7 repelling beads joined by 8 springs

Classical beads a to g move in a plane. Each of the springs ab, ad, bc, cd, ce, cf, cg, de has the energy r²/2, and each of the 21 pairs of beads adds −ln r, r being their distance. Springs can cross. Enclose the lowest energy E₀.

Bounds are rounded outwards (lower ones down, upper ones up), the best c down, and energies in other dimensions up. Unless stated otherwise, gaps come from the printed bounds.

For any w > 0, −ln r ≥ m(w) − wr²/2 with m = (1 + ln w)/2, and equality at w = 1/r². Giving each pair a weight w leaves Σ m(w) plus a quadratic form in the positions, with the matrix Ω = L − L(w), where L is the springs' graph Laplacian and L(w) that of the weights. So Ω ⪰ 0 proves E₀ ≥ Σ m(w).

Equal weights. The degrees are 2, 2, 5, 3, 2, 1, 1, and det(λ − L) = λ(λ − 1)(λ⁵ − 15λ⁴ + 81λ³ − 195λ² + 207λ − 77). Its lowest nonzero root, 0.8266, must cover the eigenvalue 7w of L(w), so w = 0.118 (rounded down) and E₀ ≥ −11.94.

Paths. There are 8, 11, 2 pairs at graph distances D = 1, 2, 3. Try w = c/D². By Cauchy–Schwarz a pair's r² is at most D times the sum of r² along a shortest path, so it loads each spring there by c/D, shared equally among such paths. The loads, divided by c, are
bc cf cg: 1 + 4/2 + 1/3 = 3.3333
cd: 1 + 3/2 + 1/3 = 2.8333
ce: 1 + 3/2 = 2.5
ad: 1 + 2/2 + 1/3 = 2.3333
ab: 1 + 1/2 + 1/3 = 1.8333
de: 1 + 1/2 = 1.5
Loads up to 1 keep Ω ⪰ 0, so c ≈ 0.3000. The unrounded c gives m ≈ −0.1020, −0.7951, −1.2006 and E₀ ≥ −11.97. Testing Ω directly allows c = 0.3951, for −9.08.

Free weights. E is convex in the Gram matrix of the beads, so its minimum in 6 dimensions is easy to find, and its unrounded distances give the best w, here rounded down.
pairs | D | r | w | m | r in 2D
ab | 1 | 1.291 | 0.6 | 0.2446 | 1.29
ad | 1 | 1.538 | 0.422 | 0.0686 | 1.53
bc | 1 | 1.912 | 0.273 | −0.1491 | 1.93
cd | 1 | 1.620 | 0.381 | 0.0175 | 1.64
ce | 1 | 1.507 | 0.44 | 0.0895 | 1.50
cf cg | 1 | 1.873 | 0.285 | −0.1276 | 1.85–1.89
de | 1 | 1.185 | 0.712 | 0.3302 | 1.16
ac | 2 | 2.680 | 0.139 | −0.4866 | 2.72
ae | 2 | 2.723 | 0.134 | −0.5050 | 2.68
bd | 2 | 1.719 | 0.338 | −0.0424 | 1.67
be | 2 | 2.667 | 0.14 | −0.4831 | 2.60
bf bg | 2 | 3.311 | 0.0912 | −0.6974 | 2.89–3.80
df dg | 2 | 3.276 | 0.0931 | −0.6870 | 3.26–3.41
ef eg | 2 | 2.875 | 0.12 | −0.5601 | 2.45–3.32
fg | 2 | 2.378 | 0.176 | −0.3686 | 2.16
af ag | 3 | 4.239 | 0.0556 | −0.9448 | 4.08–4.57
Ω has the diagonal 0.594, 0.467, 3.197, 0.961, 0.334, 0.179, 0.179, and exact elimination finds only the positive pivots 0.594, 0.197, 1.13, 0.01, 0.003, 0.002. So E₀ ≥ −7.32. Weights of 14 digits (<0.01 s) give −7.30, and with the best of 150 descents in 2D,
−7.30 ≤ E₀ ≤ −7.19.

Relative to the spring energy, which the virial theorem fixes at 10.5, the gap is 45% with equal weights, 46% with paths, 18% with the best c and 1.0% with free weights. The relaxed optimum spans 3 dimensions (numerically), with Σx² = 14.4, 3.83, 2.83 along its principal axes. The trial has Σx² = 15.5, 5.85. Of the gap, from unrounded values, 0.7% is the quadratic form Ω, and the tangents lose 99.3%, led by the rows of ef (43.4%), bf (36.2%) and fg (7.9%). The best energies found in 1D (−5.06) and in 3D (−7.29) obey the same bound.